Cutting planes from counting electrons and coupling spins: the valence electrons of GeC⁻ at 4.20 Å

GeC⁻, with its nuclei 4.20 Å apart along z. We keep 9 electrons in 8 localized ROHF/def2-TZVP orbitals of the doublet, and freeze the other 30. Filled in the mean field: 1 = s(C), 2 = s(Ge), 3 = px(Ge), 4 = pz(C). Half filled: 5 = py(Ge). Empty: 6 = px(C), 7 = py(C), 8 = pz(Ge).

H = Σ h_pq E_pq + ½ Σ (pq|rs)(E_pq E_rs − δ_qr E_ps), where E_pq = a_p†a_q + b_p†b_q, and a and b annihilate up and down electrons. Our bounds are for this finite model, defined by these rounded integrals, with h_pq = h_qp, (pq|rs) = (qp|rs) = (rs|pq) and all others zero. Repulsion integrals under 2 were replaced by their mean field. All energies are in millihartree.
h11 = −2775, h22 = −2077, h33 = −1672, h44 = −2391, h55 = −1656, h66 = −2412, h77 = −2453, h88 = −1762, h12 = −4, h14 = 75, h18 = 27, h24 = 2, h28 = −96, h36 = −146, h48 = −35, h57 = −31
(11|11) = 573, (11|22) = 125, (11|33) = 143, (11|44) = 539, (11|55) = 122, (11|66) = 544, (11|77) = 568, (11|88) = 135, (22|22) = 394, (22|33) = 317, (22|44) = 128, (22|55) = 335, (22|66) = 138, (22|77) = 125, (22|88) = 360, (33|33) = 291, (33|44) = 143, (33|55) = 271, (33|66) = 154, (33|77) = 141, (33|88) = 287, (44|44) = 544, (44|55) = 125, (44|66) = 496, (44|77) = 517, (44|88) = 139, (55|55) = 323, (55|66) = 132, (55|77) = 122, (55|88) = 301, (66|66) = 557, (66|77) = 522, (66|88) = 144, (77|77) = 607, (77|88) = 134, (88|88) = 362
(13|13) = 5, (14|14) = 111, (16|16) = 111, (17|17) = 117, (23|23) = 64, (25|25) = 70, (26|26) = 5, (28|28) = 78, (34|34) = 2, (35|35) = 16, (36|36) = 31, (38|38) = 18, (46|46) = 28, (47|47) = 29, (48|48) = 3, (58|58) = 19, (67|67) = 29
(11|18) = −10, (11|24) = 2, (11|28) = 22, (11|36) = 89, (11|48) = 26, (11|57) = 18, (22|14) = −15, (22|36) = −51, (22|48) = −9, (22|57) = −11, (33|14) = −13, (33|28) = 3, (33|36) = −39, (33|48) = −6, (33|57) = −7, (44|14) = −5, (44|18) = −9, (44|24) = 2, (44|28) = 23, (44|36) = 78, (44|48) = 26, (44|57) = 16, (55|14) = −14, (55|36) = −39, (55|48) = −7, (55|57) = −11, (66|14) = −4, (66|18) = −9, (66|24) = 2, (66|28) = 20, (66|36) = 88, (66|48) = 23, (66|57) = 16, (77|14) = −3, (77|18) = −10, (77|24) = 2, (77|28) = 21, (77|36) = 84, (77|48) = 25, (77|57) = 20, (88|14) = −18, (88|28) = 2, (88|36) = −40, (88|48) = −10, (88|57) = −9
(13|16) = 23, (14|18) = 7, (14|28) = −5, (14|36) = 2, (15|17) = 5, (16|23) = 2, (16|46) = −2, (16|68) = −3, (17|25) = 3, (17|47) = −2, (17|78) = −3, (18|36) = −2, (23|26) = −17, (24|28) = −3, (25|27) = −4, (28|36) = 5, (34|46) = 6, (35|56) = −4, (36|48) = 7, (36|57) = 6, (37|67) = 6, (38|68) = −5, (46|68) = 2, (47|78) = 2

How far can a lower bound on the energy E of the lowest doublet be raised by linear inequalities that can be derived by hand, with no new matrix conditions? The variational 2-RDM (two-electron reduced density matrix) lower bound, or bootstrap, is a semidefinite program. Its unknowns are the one- and two-body moments (expectation values), and it minimizes ⟨H⟩ under conditions that the true state meets. The moments that it finds, the minimizer, need not be those of any state. They can be taken real, and averaged over spin rotations and the changes of orbitals' signs that leave H unchanged. For an open shell, averaging over rotations makes the program smaller but the bound weaker. We start with the sum rules ⟨N⟩ = 9, ⟨E_pq N⟩ = 9⟨E_pq⟩ and ⟨S²⟩ = ¾, and with ⟨O†O⟩ ≥ 0 for every O that removes two electrons (the P condition), adds two (Q) or moves one (G). At each step we try several further conditions, and keep the cheapest that gains at least two thirds as much as the best.

For orbital 1, say, α1 = a1†a1, β1 = b1†b1, α1′ = 1 − α1, n1 = E11, m1 = 2 − n1, q1 = n1 − 1, S1 is its spin, and z1, s1 and d1 project on zero, single and double occupation. A configuration lists the number of electrons in each orbital. The upper bound comes from a trial state, here the lowest doublet eigenvector, at −11005.072. Its main configurations, with their weights rounded down, are 22101111 82.5%, 22201011 7.7%, 22111110 3.1%, 22001211 2.3%, 02121111 1.7%, 22211010 1.0%. Numbers are computed in floating point unless they are called proved. Proved bounds are rounded outwards. Unproved energies and gains can be off by 1 in their last digit, as we round them so that they add up. Working uses the printed numbers, an expectation value given without working uses the unrounded moments, and a 0 may be a small number rounded.

Step 1. P, Q and G give −11051.855, which leaves a gap of 46.783. We show a few of the moments, rounded, in units of 10⁻³. We mostly pick ones that differ a lot from the trial state's, or that a test below depends on.
moment | meaning | trial state | minimizer
n4 | electrons in pz(C) | 89 | 913
q8 | excess electrons in pz(Ge) | −43 | −221
z1 | s(C) empty | 20 | 42
S1·S4 | spin correlation of s(C) and pz(C) | 0 | 14
S1·S5 | spin correlation of s(C) and py(Ge) | 0 | −16
S4·S8 | spin correlation of pz(C) and pz(Ge) | 0 | −356
E71² | a pair from s(C) to py(C) | 0 | −138
Against the trial state, the minimizer changes the terms of H that move no electrons by −49.65. Among the others, it saves most on moving a pair from s(C) to py(C) (−16.13), then a pair from s(C) to px(C) (−14.86), then two electrons from px(C) and pz(Ge) to px(Ge) and pz(C) (−6.31).

To find the numbered tests, we scan thousands of simple inequalities at the minimizer, and pick a few that it breaks, favouring short ones with a large estimated gain. For contrast, we sometimes add one that it meets.

(1) The spin of s(C) can't pair fully with px(Ge), py(Ge) and pz(Ge) at once. They have spin j ≤ 3/2, and its product with a spin ½ is at least −(j + 1)/2. So S1·(S3 + S5 + S8) ≥ −(5/4) s1.
⟨(5/4) s1 + S1·S3 + S1·S5 + S1·S8⟩ = (5/4)(2) + (−12) + (−16) + (−12) = −37.5, which is impossible. The trial state gives 0.3.

(2) X = β1′ + β4 − α1′ takes integer values, so X(X − 1) ≥ 0.
⟨½X(X − 1)⟩ = ⟨α1′ − α1′β1′ − α1′β4 + β1′β4⟩ = 43 − 42 − 33 + 24 = −8, which is impossible. The trial state gives 0.7.

(3) X = m2 − q5 − q8, or 4 less the electrons in s(Ge), py(Ge) and pz(Ge), takes integer values, so X² ≥ X.
⟨X⟩ = ⟨m2 − q5 − q8⟩ = 26 − (−32) − (−221) = 279
⟨X²⟩ = ⟨2 + m2 + 2 z2 − s5 − s8 − 2 m2q5 − 2 m2q8 + 2 q5q8⟩ = 2000 + 26 + 2(12) − 955 − 774 − 2(14) − 2(25) + 2(−41) = 161
⟨½X(X − 1)⟩ = ½(161) − ½(279) = −59, which is impossible. The trial state gives 4.4.

A condition's cost is its number of Lagrange multipliers: one for an equation or inequality, and r(r + 1)/2 for each spin block with r rows, which makes 6304 for P, Q and G. Its gain is the rise in the bound when we add it and solve again.
condition | cost | gain
(1) alone | 1 | 0.652
(2) alone | 1 | 0.729
(3) alone | 1 | 0.776
(2) for every choice of orbitals | 56 | 2.061
(3) for every choice of orbitals | 56 | 1.242
We keep (2) for every choice of orbitals, and the gap falls to 44.722.

Step 2.
moment | meaning | trial state | minimizer
n4 | electrons in pz(C) | 89 | 909
z1 | s(C) empty | 20 | 34
S1·S3 | spin correlation of s(C) and px(Ge) | 0 | −34
S1·S4 | spin correlation of s(C) and pz(C) | 0 | 11
E71² | a pair from s(C) to py(C) | 0 | −121

(4) Let F be the part of H on px(Ge), pz(C) and py(C), with the mean field of electrons outside (2 in orbital 1, 2 in orbital 2, 1 in orbital 5, 1 in orbital 6, 1 in orbital 8), which makes h33 = −141.5, h44 = −423.5, h77 = −420.5, h34 = 0, h37 = 0 and h47 = 0.
Diagonalizing it for each number of electrons and spin that can occur there, and rounding down to eighths, shows that F is at least: (0, 0) 0, (1, ½) −423.5, (2, 0) −421, (2, 1) −424, (3, ½) −212.625, (3, 3/2) −215.5, (4, 0) 261.875, (4, 1) 218, (5, ½) 1139.5, (6, 0) 2613.
With X = n3 + n4 + n7 − 3 and T = S3 + S4 + S7, it follows that F ≥ L = −212.75 + 315 X + 105 X² − T². This is a subsystem constraint.
As plain numbers, the minimizer has ⟨F⟩ = −248.81, ⟨X⟩ = −0.3319, ⟨X²⟩ = 0.6167 and ⟨T²⟩ = 1.2372, so ⟨F − L⟩ = −248.81 + 212.75 − 315(−0.3319) − 105(0.6167) + 1(1.2372) ≈ 4.97, so it holds. The trial state gives 18.46.

(5) The spin of pz(C) can couple to s(C) only while that holds one electron, and S1·S4 is −¾ in a singlet and ¼ in a triplet. So S1·S4 ≤ ¼ s1.
⟨¼ s1 − S1·S4⟩ = ¼(15) − 11 = −7.25, which is impossible. The trial state gives 0.5.

(6) The spin of s(C) can't pair fully with px(Ge) and pz(Ge) at once. They have spin j ≤ 1. So S1·(S3 + S8) ≥ −s1.
⟨s1 + S1·S3 + S1·S8⟩ = 15 + (−34) + (−23) = −42, which is impossible. The trial state gives 0.4.

(7) W = S1·S2 − 3 S1·S4 vanishes unless s(C) has an unpaired electron. If only orbital 2 has one too, W ≥ −¾, and if only 4 has, W ≥ −¾. If both have, W is −½ in the quartet and ½ ± ½√13 in the doublets. So, rounding down, W ≥ −(11/8) s1.
⟨(11/8) s1 + S1·S2 − 3 S1·S4⟩ = (11/8)(15) + (−1) − 3(11) ≈ −13.4, which is impossible. The trial state gives 2.2.

condition | cost | gain
(5) alone | 1 | 0.970
(6) alone | 1 | 0.175
(7) alone | 1 | 0.484
(3) alone | 1 | 0.693
(5) for every choice of orbitals | 56 | 2.709
(3) for every choice of orbitals | 56 | 1.316
(6) for every choice of orbitals | 168 | 0.415
(7) for every choice of orbitals | 336 | 2.514
We keep (5) for every choice of orbitals, and the gap falls to 42.013.

Step 3.
moment | meaning | trial state | minimizer
n4 | electrons in pz(C) | 89 | 919
m2n4 | holes in s(Ge) times electrons in pz(C) | 3 | 28
n4q8 | electrons in pz(C) times excess electrons in pz(Ge) | −44 | −333
S4·S8 | spin correlation of pz(C) and pz(Ge) | 0 | −358
E71² | a pair from s(C) to py(C) | 0 | −114

(8) X = α4 + β4 + α8 + β8 − β2′ − 1 takes integer values, so X(X − 1) ≥ 0.
⟨½X(X − 1)⟩ = ⟨1 + 2 β2′ − α4 − β4 − α8 − β8 − β2′α4 − β2′β4 − β2′α8 − β2′β8 + α4β4 + α4α8 + β4α8 + α4β8 + β4β8 + α8β8⟩ = 1000 + 2(11) − 459 − 459 − 383 − 383 − 6 − 8 − 10 − 10 + 18 + 27 + 266 + 266 + 27 + 2 = −90, which is impossible. The trial state gives 20.6. Mixing in 90/110.6 ≈ 81% of the trial state would repair it, so alone it can close at most that much of the gap.

condition | cost | gain
(8) alone | 1 | 0.465
(3) for every choice of orbitals | 56 | 1.482
(8) for every choice of orbitals | 168 | 1.495
(7) for every choice of orbitals | 336 | 0.252
The last addition has cut the gain of (7) for every choice of orbitals from 2.514 to 0.252. We keep (3) for every choice of orbitals, and the gap falls to 40.531.

Step 4.
moment | meaning | trial state | minimizer
n4 | electrons in pz(C) | 89 | 916
q7 | excess electrons in py(C) | −4 | −271
n4q6 | electrons in pz(C) times excess electrons in px(C) | −12 | −371
S4·S8 | spin correlation of pz(C) and pz(Ge) | 0 | −354
E71² | a pair from s(C) to py(C) | 0 | −110
Against the trial state, the minimizer changes the terms of H that move no electrons by −47.26. Among the others, it saves most on moving a pair from s(C) to py(C) (−12.88), then a pair from s(C) to px(C) (−12.13), then two electrons from px(C) and pz(Ge) to px(Ge) and pz(C) (−5.85).

(9) X = α7 + β7 − α1′ takes integer values, so X(X − 1) ≥ 0.
⟨½X(X − 1)⟩ = ⟨α1′ − α1′α7 − α1′β7 + α7β7⟩ = 28 − 23 − 23 + 4 = −14, which is impossible. The trial state gives 0.3.

(10) X = n4 + q6 + q7 − m1, the electrons in s(C), pz(C), px(C) and py(C) less 4, takes integer values, so X² ≥ X.
⟨X⟩ = ⟨n4 + q6 + q7 − m1⟩ = 916 + (−318) + (−271) − 56 = 271
⟨X²⟩ = ⟨2 + m1 + n4 + 2 z1 + 2 d4 − s6 − s7 − 2 m1n4 − 2 m1q6 − 2 m1q7 + 2 n4q6 + 2 n4q7 + 2 q6q7⟩ = 2000 + 56 + 916 + 2(26) + 2(26) − 623 − 722 − 2(72) − 2(12) − 2(36) + 2(−371) + 2(−274) + 2(−10) = 181
⟨½X(X − 1)⟩ = ½(181) − ½(271) = −45, which is impossible. The trial state gives 86. So alone it can close at most 45/131 ≈ 34% of the gap.

A triangle inequality says that the probabilities of an occupation pattern on three spin orbitals and of its opposite have a nonnegative sum.
condition | cost | gain
(9) alone | 1 | 0.268
(10) alone | 1 | 1.054
(8) alone | 1 | 0.002
(9) for every choice of orbitals | 56 | 0.418
(8) for every choice of orbitals | 168 | 0.165
all triangle inequalities | 1120 | 0.604
We keep (10) alone, and the gap falls to 39.477.

In one more step we solve with 4 conditions, but the one that we would keep narrows the gap by under 1%. We stop without it.

Erdahl's T1 condition is ⟨O†O + OO†⟩ ≥ 0 for any sum O of products of three annihilators. The three-body terms cancel. T2 is like T1, but for products of a creator followed by two annihilators. T2′ extends T2 by letting each of its two squares add its own single annihilators, on any of the same orbitals, to O.
These four additions cost 169, and close 16% of the gap. Leaving out each addition in turn would lose 0.000, 2.955, 1.248 and 1.054. So (2) for every choice of orbitals could now be dropped. For comparison, P, Q and G would leave 38.347 with all of T1 at a cost of 15792, or 31.754 with all of T2′ at a cost of 164856. On top of all of T2′, our inequalities would still gain 2.542, so it doesn't imply them all.

For the member of the multiplet with Sz = S, which S₊ annihilates, instead of the average over rotations, P, Q and G alone would cost 18200 and leave an energy gap of 43.970.

For the conditions that we kept, the Lagrange multipliers write H as a constant plus terms with nonnegative expectation values (a sum-of-squares certificate, too long to print). Rounding them and the trial state, checking in exact arithmetic and rounding the result outwards proves −11044.550 ≤ E ≤ −11005.072.
Evaluating the certificate in the trial state shows where the remaining gap is, rounded so as to add up: 3.973 in P, 2.445 in Q, 29.066 in G, 0.208 in (5) for every choice of orbitals, 0.322 in (3) for every choice of orbitals and 3.463 in (10). The other condition has under 0.001.